A random-field ferromagnet on the Shastry–Sutherland lattice, repeating every 24 sites

The infinite Shastry–Sutherland lattice has sites (1,−2), (−2,−1), (2,1), (−1,2), repeated with periods (6,0) and (0,6), with metric R² = x² + y². Spins σ = ±1 have H = −Σ J σσ′ − Σ η σ, with bonds on the pairs at R² = 8 and those at 10. The couplings have periods (18,0) and (0,12). A cell's sites are a (1,−2), b (7,−2), c (13,−2), d (−2,−1), e (4,−1), f (10,−1), g (2,1), h (8,1), i (14,1), j (−1,2), k (5,2), l (11,2), m (1,4), n (7,4), o (13,4), p (−2,5), q (4,5), r (10,5), s (2,7), t (8,7), u (14,7), v (−1,8), w (5,8), x (11,8). Two letters name a bond, which may cross into the next cell. Unless listed, J = 1 and η = 0.

Sample 1: η = −1 on f, r, u; η = 1 on g, t, x; η = −2 on m; η = −3 on k; η = 3 on b; η = −4 on c, e, h, v; η = 4 on d, i; η = −5 on o, w; η = 5 on p, q, s.
Sample 2: η = −1 on a; η = 1 on b, c, h; η = −2 on l, n; η = 2 on e, u, w; η = −3 on r; η = 3 on j; η = −4 on g, t; η = 4 on i, q; η = −5 on k, o, x; η = 5 on s, v.
Sample 3: η = −1 on a, q; η = 1 on h; η = −2 on c, o, u; η = 2 on r; η = 3 on w; η = −4 on l; η = 4 on j, t; η = −5 on g, x.
Sample 4: η = 1 on g; η = −2 on u; η = 2 on x; η = −4 on j, r, t; η = 4 on a, o, v; η = −5 on l, p; η = 5 on k, m.

Bound each sample's ground-state energy per cell, E₀, over all configurations of the infinite lattice.

Per cell, E = −S + 2W, where S is the sum of the strengths |J| and |η|, and W is that sum over the broken (positive) terms. A path of bonds between opposite fields, written [a…b], must break a bond or an end's field. If such paths are weighted so that those through each term add to at most its strength, their total weight is at most W. Those tried here repeat no letter and have at most 6 terms.

Sample 1 has S = 123. Its shortest candidates have 3 terms ([be], [bf], [bh], [bw], [cd], [ci], [cx], [dv], [eg], [fx], [gk], [gm], [io], [kq], [mp], [mq], [ms], [op], [pu], [pv], [qw], [rt], [rx], [sv], [sw], [tw], [ux]), and the best weights give W ≥ 19. Breaking cd, ci, dv, io, kq, op, pu, pv, qw, sv, sw, b, g, m, t, x in every cell (a single letter is a field) would pay for these, but gives [dav] no break. Allowing up to 4, 5 terms (108, 425 candidates) gives 23, 24.
The certificate puts weight 1 on [bw], [bf], [be], [cx], [ci], [cd], [dv], [eg], [io], [kq], [mq], [mp], [op], [pu], [pv], [qw], [sw], [sv], [tw], [dav], [eas], [hnq], [ilr], [kgms]. So E₀ ≥ −123 + 2·24 = −75.
Setting σ = +1 only on a, d, g, i, j, m, p, q, s breaks ae, av, cd, ci, dv, eg, gk, il, io, kq, nq, op, pu, pv, qw, sv, sw, b, m, t, x, so W = 24 and E₀ = −75. The shortest paths proved 79% of W.

Sample 2 has S = 121. Its shortest candidates have 3 terms ([ae], [as], [av], [bt], [cx], [eg], [ek], [gj], [hk], [hl], [hn], [il], [io], [kq], [nq], [ou], [tw], [ux]), and the best weights give W ≥ 14. Breaking bt, cx, eg, ek, gj, il, io, kq, nq, ou, tw, ux, a, h in every cell would pay for these, but gives [bhn] no break. Allowing up to 4, 5 terms (107, 448 candidates) gives 19, 20.
The certificate puts weight 1 on [av], [bt], [cx], [ek], [gj], [hn], [io], [il], [kq], [nq], [ou], [tw], [ux], [gms], [gas], [jpo], [ebhk], [gews], [icfx], [lfbw]. So E₀ ≥ −121 + 2·20 = −81.
Setting σ = −1 only on b, f, g, h, k, l, n, o, r, t, x breaks ag, be, bw, cf, cx, eg, ek, gj, gm, il, io, kq, nq, op, ou, tw, ux, a, b, h, so W = 20 and E₀ = −81. The shortest paths proved 70% of W.

Sample 3 has S = 96. Its shortest candidates have 3 terms ([gj], [hl], [lr], [or], [qw], [rx], [tx]), and the best weights give W ≥ 6. Breaking gj, hl, qw, tx, r in every cell would pay for these, but gives [asw] no break. Allowing up to 4, 5 terms (43, 182 candidates) gives 12, 14.
The certificate puts weight 1 on [gj], [hl], [or], [qw], [rx], [tx], [asw], [cdj], [gew], [gmj], [jio], [lrt], [gknt], [tbfx]. So E₀ ≥ −96 + 2·14 = −68.
Setting σ = −1 on the whole cell breaks h, j, r, t, w, so W = 14 and E₀ = −68. The shortest paths proved 43% of W.

Sample 4 has S = 109. Its shortest candidates have 3 terms ([gj], [jm], [lo], [mp], [op], [or], [ou], [pv], [rx], [tx], [uv], [ux]), and the best weights give W ≥ 11. Breaking gj, jm, lo, mp, op, or, pv, u, x in every cell would pay for these, but gives [adj] no break. Allowing up to 4, 5, 6 terms (45, 167, 638 candidates) gives 14, 18, 19.
The certificate puts weight 1 on [gj], [jm], [lo], [mp], [ou], [op], [or], [pv], [rx], [tx], [uv], [jdv], [knr], [khl], [aswt], [adij], [mqnt], [aebfl], [kewbt]. So E₀ ≥ −109 + 2·19 = −71.
Setting σ = +1 only on a, e, g, k, m, q, s, v, w breaks ad, be, bw, dv, gj, hk, jm, kn, mp, nq, pv, tw, uv, o, x, so W = 19 and E₀ = −71. The shortest paths proved 58% of W.

All this took 0.2 s, with the cell's paths already listed.